A sum of squares for a multi-spin Ising model in a transverse field on a graph of six sites and nine bonds

Each site has a spin ½ with Pauli matrices X, Y, Z, and a string is a product of these. Enclose the lowest eigenvalue E₀ of
  H = −4Z₁Z₂Z₃ − 4Z₂Z₃Z₄ − 4Z₃Z₄Z₆ − 4Z₃Z₅Z₆ − 3X₁ − 2X₂ − X₃ − X₄ − 3X₅ − 2X₆

Bounds are rounded outwards (lower ones down, upper ones up). Unless stated otherwise, percentages come from the rounded numbers as printed.

Giving each term its own lowest eigenvalue, E₀ ≥ −28. The aim is to write the energy as a constant plus squares A†A, whose means cannot be negative. H is unchanged by the site permutation (1 5)(2 6). Average the ground state over the group that this generates, and write ≃ between operators that then have equal means. Then H ≃ −8Z₁Z₂Z₃ − 8Z₂Z₃Z₄ − 6X₁ − 4X₂ − X₃ − X₄. In A†A, two strings with real coefficients leave a cross term only if they commute, and a relative factor i reverses that. Take
  A₁ = 8Z₃Z₄Z₆ − 2X₂ − 3iY₃Z₄Z₆ − 8Z₂Z₆
    A₁†A₁ = 141 − 32X₂Z₃Z₄Z₆ − 48X₃ − 128Z₂Z₃Z₄ ≃ 141 − 32Z₂Z₃Z₄X₆ − 48X₃ − 128Z₂Z₃Z₄
  A₂ = 6 − 4Z₂Z₃Z₄ − Z₃Z₄Z₆ − 4X₂ − X₄ − 2iZ₁Y₂Z₃
    A₂†A₂ = 74 − 48Z₂Z₃Z₄ − 12Z₃Z₄Z₆ − 48X₂ − 12X₄ + 8Z₂Z₆ + 16Z₁X₂Z₄ + 8X₂Z₃Z₄Z₆ + 8X₂X₄ − 16Z₁Z₂Z₃ ≃ 74 − 60Z₂Z₃Z₄ − 48X₂ − 12X₄ + 8Z₂Z₆ + 16Z₁X₂Z₄ + 8Z₂Z₃Z₄X₆ + 8X₂X₄ − 16Z₁Z₂Z₃
  A₃ = 10 − 8Z₃Z₅Z₆ − 7X₅ + 2iZ₂Z₃Y₄ − 4iZ₃Y₄Z₆ + 2iZ₃Z₄Y₆
    A₃†A₃ = 237 − 160Z₃Z₅Z₆ − 140X₅ − 32Z₄Z₅X₆ − 16Z₂Z₆ − 16X₄X₆ ≃ 237 − 160Z₁Z₂Z₃ − 140X₁ − 32Z₁X₂Z₄ − 16Z₂Z₆ − 16X₂X₄
Let W = A₁†A₁ + 4A₂†A₂ + 2A₃†A₃, and compare it with the energy term by term:
operator | coefficient in W | in 48H
Z₁Z₂Z₃ | 4·(−16) + 2·(−160) = −384 | −384
Z₂Z₃Z₄ | −128 + 4·(−60) = −368 | −384
X₁ | 2·(−140) = −280 | −288
X₂ | 4·(−48) = −192 | −192
X₃ | −48 | −48
X₄ | 4·(−12) = −48 | −48
Z₂Z₃Z₄X₆ | −32 + 4·8 = 0 | 0
Z₂Z₆ | 4·8 + 2·(−16) = 0 | 0
Z₁X₂Z₄ | 4·16 + 2·(−32) = 0 | 0
X₂X₄ | 4·8 + 2·(−16) = 0 | 0
1 | 141 + 4·74 + 2·237 = 911 | 0
So 48H ≃ W − 911 − 16Z₂Z₃Z₄ − 8X₁. As ⟨W⟩ ≥ 0 and no string's mean exceeds 1 in size, E₀ ≥ (−911 − 16 − 8)/48 = −935/48 ≥ −19.4792.

For an upper bound, take these blocks side by side (unnormalized, with Z = 1 on ↑):
  3|↑⟩ + |↓⟩ on site 1, with ⟨X₁⟩ = 3/5, ⟨Z₁⟩ = 4/5
  7|↑↑↑⟩ + |↓↑↑⟩ on sites 2, 3 and 4, with ⟨X₂⟩ = 7/25, ⟨X₃⟩ = ⟨X₄⟩ = 0, ⟨Z₃⟩ = ⟨Z₃Z₄⟩ = 1, ⟨Z₂Z₃⟩ = ⟨Z₂Z₃Z₄⟩ = 24/25
  6|↑↑⟩ + |↑↓⟩ + 2|↓↑⟩ + |↓↓⟩ on sites 5 and 6, with ⟨X₅⟩ = 13/21, ⟨X₆⟩ = 8/21, ⟨Z₆⟩ = 19/21, ⟨Z₅Z₆⟩ = 16/21
A term's mean is the product of its parts' means in the blocks. This gives ⟨H⟩ = −4·(4/5)·(24/25) − 4·(24/25) − 4·(19/21) − 4·(16/21) − 3·(3/5) − 2·(7/25) − 3·(13/21) − 2·(8/21) ≤ −18.5577.

Hence −19.4792 ≤ E₀ ≤ −18.5577, a gap of 5.0% of the trial energy's depth below the spectrum's mean (at 0). Numerically (uncertified) E₀ ≈ −18.9788, so the lower bound has 54% of the slack. Of the unrounded lower bound's slack in the ground state, in shares rounded to add up, the squares in turn hold 26%, 18%, 37%, and the leftover terms 19%.